Two protons and three neutrons in the 0f7/2 shell with a delta force: bounds on the lowest T = 1/2 level

Two protons and three neutrons occupy one j = 7/2 orbit, a finite basis of 16 states, as in the simplest model of ⁴⁵Ti on a ⁴⁰Ca core. In MeV,
H = −2 n₀ − 2.1 n₁ − 0.48 n₂ − 0.99 n₃ − 0.23 n₄ − 0.94 n₅ − 0.12 n₆ − 1.63 n₇,
where n_J counts the pairs of angular momentum J = 0, …, 7 (isospin 1 for even J, 0 for odd). The pair energies are those of an attractive contact force whose spin-triplet strength is 2 times its singlet strength, scaled and rounded. Bound E, the lowest of the 82 levels with isospin T = 1/2 and any total spin I.

After allowing for any numerical error, bounds are rounded outwards (lower ones down, upper ones up), and the certificate's collected terms down. Gaps and percentages come from the printed numbers.

⟨H⟩ depends only on the mean n_J ≥ 0, so minimizing it under any conditions that every state obeys bounds E from below. There are 5·4/2 = 10 pairs, so E ≥ 10·(−2.1) = −21. Written as a sum over pairs, T² fixes Y = n₀ + n₂ + n₄ + n₆ at T(T + 1)/2 + 3·5·3/8 = 6. These sum rules give −20.40, at n₀ = 6 and n₁ = 4.

The square of the rank-k multipole operator (k = 1, …, 7) can't be negative. Recoupled into pairs, it is G_k = 5 + 2 Σ R_k(J) n_J ≥ 0, with R_k(J) = −8(−1)^J{7/2 7/2 J; 7/2 7/2 k} (a 6j symbol). The isovector one (k ≥ 1) is G′_k = 15 + 2 (Σ_(J even) − 3 Σ_(J odd)) R_k(J) n_J ≥ 0. The SO(5) quasi-spin Casimir gives n₀ = [(5 − v)(17 − v)/4 + t(t + 1) − 3/4]/8 at seniority v and reduced isospin t. State counting allows (v, t) = (1, 1/2), (3, 3/2), (3, 1/2) and (5, 1/2), with n₀ = 2, 5/4, 7/8 and 0, so n₀ ≤ 2.

Of these 15 inequalities the minimum violates six. Each step imposes the violated one that raises the bound most. Only the closest runners-up are named, and bounds come from the unrounded minima.
1. Imposing n₀ ≤ 2 gives E ≥ −14.32, at n₀ = 2, n₁ = 4 and n₂ = 4. In its place, G₃ (which was −12) would give −15.26, G₅ (which was −7.4) would give −16.72 and G₁ (which was −14) would give −17.98.
2. G₁ = 5 − (126 n₀ + 118 n₁ + 102 n₂ + 78 n₃ + 46 n₄ + 6 n₅ − 42 n₆ − 98 n₇)/63 is −13.0 there. Imposing G₁ ≥ 0 gives E ≥ −12.55, at n₀ = 2, n₁ ≈ 0.218, n₂ = 4 and n₇ ≈ 3.78. In its place, G′₇ (which was −11) would give −13.18 and G₃ (which was −4.3) would give −13.20.
3. G′₁ = 15 − (126 n₀ − 354 n₁ + 102 n₂ − 234 n₃ + 46 n₄ − 18 n₅ − 42 n₆ + 294 n₇)/63 is −11.9 there. Imposing G′₁ ≥ 0 gives E ≥ −12.49, at n₀ = 2, n₁ ≈ 1.09, n₂ = 259/96, n₆ = 125/96 and n₇ ≈ 2.91. In its place, G₇ (which was −2.4) would give −12.49.
4. G₃ = 5 − (462 n₀ + 286 n₁ + 22 n₂ − 186 n₃ − 202 n₄ + 6 n₅ + 238 n₆ − 98 n₇)/231 is −0.71 there. Imposing G₃ ≥ 0 gives E ≥ −12.43, at n₀ = 2, n₁ ≈ 1.086, n₂ ≈ 2.374, n₄ ≈ 0.5297, n₆ ≈ 1.096 and n₇ ≈ 2.914.
Now all 15 hold. For a certificate, subtract the conditions with rounded multipliers, collect terms, and give all 10 pairs the lowest coefficient:
H ≥ H − 1.29 (2 − n₀) − 0.1677 G₁ − 0.02354 G′₁ − 0.0825 G₃ − 1.654 (Y − 6)
≥ 5.7399 − 1.8166 n₀ − 1.8161 n₁ − 1.8166 n₂ − 0.9363 n₃ − 1.8166 n₄ − 0.9287 n₅ − 1.8165 n₆ − 1.8161 n₇
≥ 5.7399 − 10·1.8166 ≥ −12.43.
Leaving out one group at a time, the linear program falls to −13.18 without the odd-rank G_k, to −13.07 without seniority and to −12.46 without the G′_k, and can spare the even-rank G_k.

Trial states in this sector bound E from above. The one of seniority 1, with n_J ≈ 2.00, 0.33, 0.74, 0.78, 1.33, 1.22, 1.93, 1.67, gives E ≤ −10.22. The best T = 1/2 vector in 133 determinants (20 ms), with n_J ≈ 1.74, 0.70, 1.30, 0.47, 1.32, 0.64, 1.64, 2.19, gives E ≤ −10.71. The best vector's excess of 1.72 MeV over −12.43 comes from the certificate's terms (multiplier times value in the unrounded state), led by 0.8879·0.643 for n₅ (33%), 0.8803·0.469 for n₃ (24%), 1.29·0.257 for (2 − n₀) (19%), 0.1677·1.00 for G₁ (10%) and 0.02354·5.17 for G′₁ (7%).

For O of the form a†a†a† (T1) or a†a†a (T2), the three-body terms of O†O + OO† ≥ 0 cancel, which leaves 37 matrix conditions on the n_J, of size ≤ 8. Step 4 violates ten, above all T2 at rank 9/2 and isospin 1/2. That one implies −48 n₀ + 147 n₁ − 22 n₂ + 165 n₃ + 12 n₄ + 68 n₅ + 34 n₆ − 47 n₇ ≥ 0, where step 4 has −82, and this cut alone gives −12.34. With all 37, a minimum (uncertified) has n_J ≈ 2.00, 1.04, 1.63, 0.19, 1.15, 0.25, 1.22, 2.52.
conditions | E ≥ | gap | time
sum rules | −20.40 | 265% | <1 ms
linear program | −12.43 | 47% | 1 ms
+ T1 | −12.43 | 47% | 20 ms
+ T2 | −11.91 | 33% | 40 ms
Gaps to the upper bound are shares of the 3.65 MeV of binding below −7.06, the mean energy of all T = 1/2 states. So −11.91 ≤ E ≤ −10.71 MeV, with the lower bound from the T2 row, whose own certificate isn't printed.

For 5 nucleons, each isospin has its own value of Y, and so its own two lower bounds and upper bound:
T | levels | linear program | + T1, T2 | E ≤
1/2 | 82 | −12.43 | −11.91 | −10.71
3/2 | 45 | −9.40 | −9.30 | −8.16
5/2 | 6 | −4.29 | −4.23 | −4.00
This proves that T = 1/2 lies lowest, by at least 1.41 MeV.